Critical couplings of the tail 1/r⁵ + 1/r⁶ outside a hard core, from Birman–Schwinger traces

In the continuum in three dimensions, H = −∇² − g v(r) (ħ = 1, mass ½), with v(r) = 1/r⁵ + 1/r⁶ outside a hard core at r = 1, where the wavefunction vanishes. Bound states with ℓ = 3 appear at couplings g₁ < g₂ < …. Bound the first two from the sums Tₙ = Σⱼ gⱼ⁻ⁿ, then repeat for ℓ = 4 and for ℓ = 5.

Bounds are rounded outwards (lower ones down, upper ones up). Percentages come from the printed numbers.

At zero energy the decaying radial function is f/r⁴, with f″ − 6f′/r = −g v f and f(∞) = 1. It fits the core when the Jost function D(g) = f(1) vanishes. In f = Σ(−g)ⁿfₙ, with f₀ = 1, the step from v fₙ to fₙ₊₁ turns r^(−p) into r^(2−p)/((p − 2)(p + 5)). With D = Σ(−g)ⁿdₙ:

v f₀ = 1/r⁵ + 1/r⁶
f₁ = 1/(30r³) + 1/(44r⁴)
d₁ = 1/30 + 1/44 = 37/660 ≈ 0.05606061
v f₁ = 1/(30r⁸) + 37/(660r⁹) + 1/(44r¹⁰)
f₂ = 1/(2340r⁶) + 37/(64680r⁷) + 1/(5280r⁸)
d₂ = 1/2340 + 37/64680 + 1/5280 = 2399/2018016 ≈ 0.001188791
d₃ ≈ 0.00001352286, d₄ ≈ 9.654577×10⁻⁸, d₅ ≈ 4.741663×10⁻¹⁰, d₆ ≈ 1.702372×10⁻¹²

Decimals are shown rounded, and later steps use unrounded values. D is the determinant Π(1 − g/gⱼ) of a positive kernel, so T₁ = d₁, T₂ = d₁T₁ − 2d₂, and so on by Newton's identities:

T₂ = 1369/435600 − 2399/1009008 = 2949/3853850 ≈ 0.0007652088
T₃ = 36371/847847000 − 88763/1331890560 + 87263123/2151003254400 ≈ 0.00001682227
T₄ ≈ 9.430669×10⁻⁷ − 9.096736×10⁻⁷ + 7.580995×10⁻⁷ − 3.861831×10⁻⁷ ≈ 4.053097×10⁻⁷
T₅ ≈ 1.002996×10⁻⁸, T₆ ≈ 2.504322×10⁻¹⁰

Positivity means Tₙ^(−1/n) < g₁ < Tₙ₋₁/Tₙ. By Bonferroni's inequalities, the first zero of D cut off at order n is a lower bound for odd n and an upper one for even n. A validated node count gives 39.8502 < g₁ < 39.8503, and brackets give each printed bound's relative error, from the middle of that interval.

n | Tₙ^(−1/n) | Tₙ₋₁/Tₙ | zero at order n
1 | 17.8 (55%) | none | 17.8 (55%)
2 | 36.1 (9.4%) | 73.3 (84%) | none
3 | 39.02 (2.1%) | 45.5 (14%) | 31.0 (22%)
4 | 39.63 (0.55%) | 41.6 (4.4%) | none
5 | 39.786 (0.16%) | 40.41 (1.4%) | 39.02 (2.1%)
6 | 39.830 (0.051%) | 40.06 (0.53%) | 39.97 (0.30%)

Four traces also define a 2×2 Ritz problem, (T₁ − gT₂)(T₃ − gT₄) = (T₂ − gT₃)², or g² − 362.6734g + 13164.70 = 0. Its roots G₁ ≈ 40.915 and G₂ ≈ 321.76 give g₁ ≤ 41.0, 1.5 times closer than T₃/T₄, and g₂ ≤ 322. Taking G₂⁻⁴ ≈ 9.33×10⁻¹¹ out of T₄ raises that trace's bound from 39.6326 to g₁ ≥ 39.6349, which removes 1.1% of its error. Taking G₁⁻² ≈ 0.00059736 out of T₂ gives g₂ ≥ 77, which is 27% below the node count's g₂ ≈ 105.64.

For ℓ = 4, the divisor is (p − 2)(p + 7):
v f₀ = 1/r⁵ + 1/r⁶
f₁ = 1/(36r³) + 1/(52r⁴)
d₁ = 1/36 + 1/52 = 11/234 ≈ 0.04700855
v f₁ = 1/(36r⁸) + 11/(234r⁹) + 1/(52r¹⁰)
f₂ = 1/(3240r⁶) + 11/(26208r⁷) + 1/(7072r⁸)
d₂ = 1/3240 + 11/26208 + 1/7072 = 8719/10024560 ≈ 0.0008697639
d₃ ≈ 8.850353×10⁻⁶, d₄ ≈ 5.749815×10⁻⁸
T₂ = 121/54756 − 8719/5012280 = 30643/65159640 ≈ 0.0004702758
T₃ = 337073/15247355760 − 95909/2345747040 + 60078241/2262743683200 ≈ 7.771704×10⁻⁶
T₄ ≈ 3.6533653×10⁻⁷ − 4.0902887×10⁻⁷ + 4.1604223×10⁻⁷ − 2.2999261×10⁻⁷ ≈ 1.423573×10⁻⁷
Then g² − 463.8455g + 22019.21 = 0, so 51.48 ≤ g₁ ≤ 53.7 and, from T₃, 91 ≤ g₂ ≤ 411.

For ℓ = 5, the divisor is (p − 2)(p + 9):
v f₀ = 1/r⁵ + 1/r⁶
f₁ = 1/(42r³) + 1/(60r⁴)
d₁ = 1/42 + 1/60 = 17/420 ≈ 0.04047619
v f₁ = 1/(42r⁸) + 17/(420r⁹) + 1/(60r¹⁰)
f₂ = 1/(4284r⁶) + 17/(52920r⁷) + 1/(9120r⁸)
d₂ = 1/4284 + 17/52920 + 1/9120 = 45421/68372640 ≈ 0.0006643154
d₃ ≈ 6.115895×10⁻⁶, d₄ ≈ 3.645814×10⁻⁸
T₂ = 289/176400 − 45421/34186320 = 6617/21366450 ≈ 0.0003096911
T₃ = 6617/527877000 − 45421/1689206400 + 162923443/8879782665600 ≈ 3.993843×10⁻⁶
T₄ ≈ 1.6165554×10⁻⁷ − 2.0573260×10⁻⁷ + 2.4754811×10⁻⁷ − 1.4583256×10⁻⁷ ≈ 5.763849×10⁻⁸
Then g² − 577.1076g + 34615.51 = 0, so 64.54 ≤ g₁ ≤ 68.0 and, from T₃, 107 ≤ g₂ ≤ 510.

In these two cases node counts give g₁ ≈ 51.883 and 65.205, and g₂ ≈ 126.48 and 148.69, so g₂/g₁ goes from 2.65 to 2.44 and 2.28. Bargmann's 1/T₁ now falls short of g₁ by 59% and 62%, and T₂^(−1/2) by 11% and 13%. Since 68.0 < 77, the first ℓ = 5 level binds before the second ℓ = 3 level.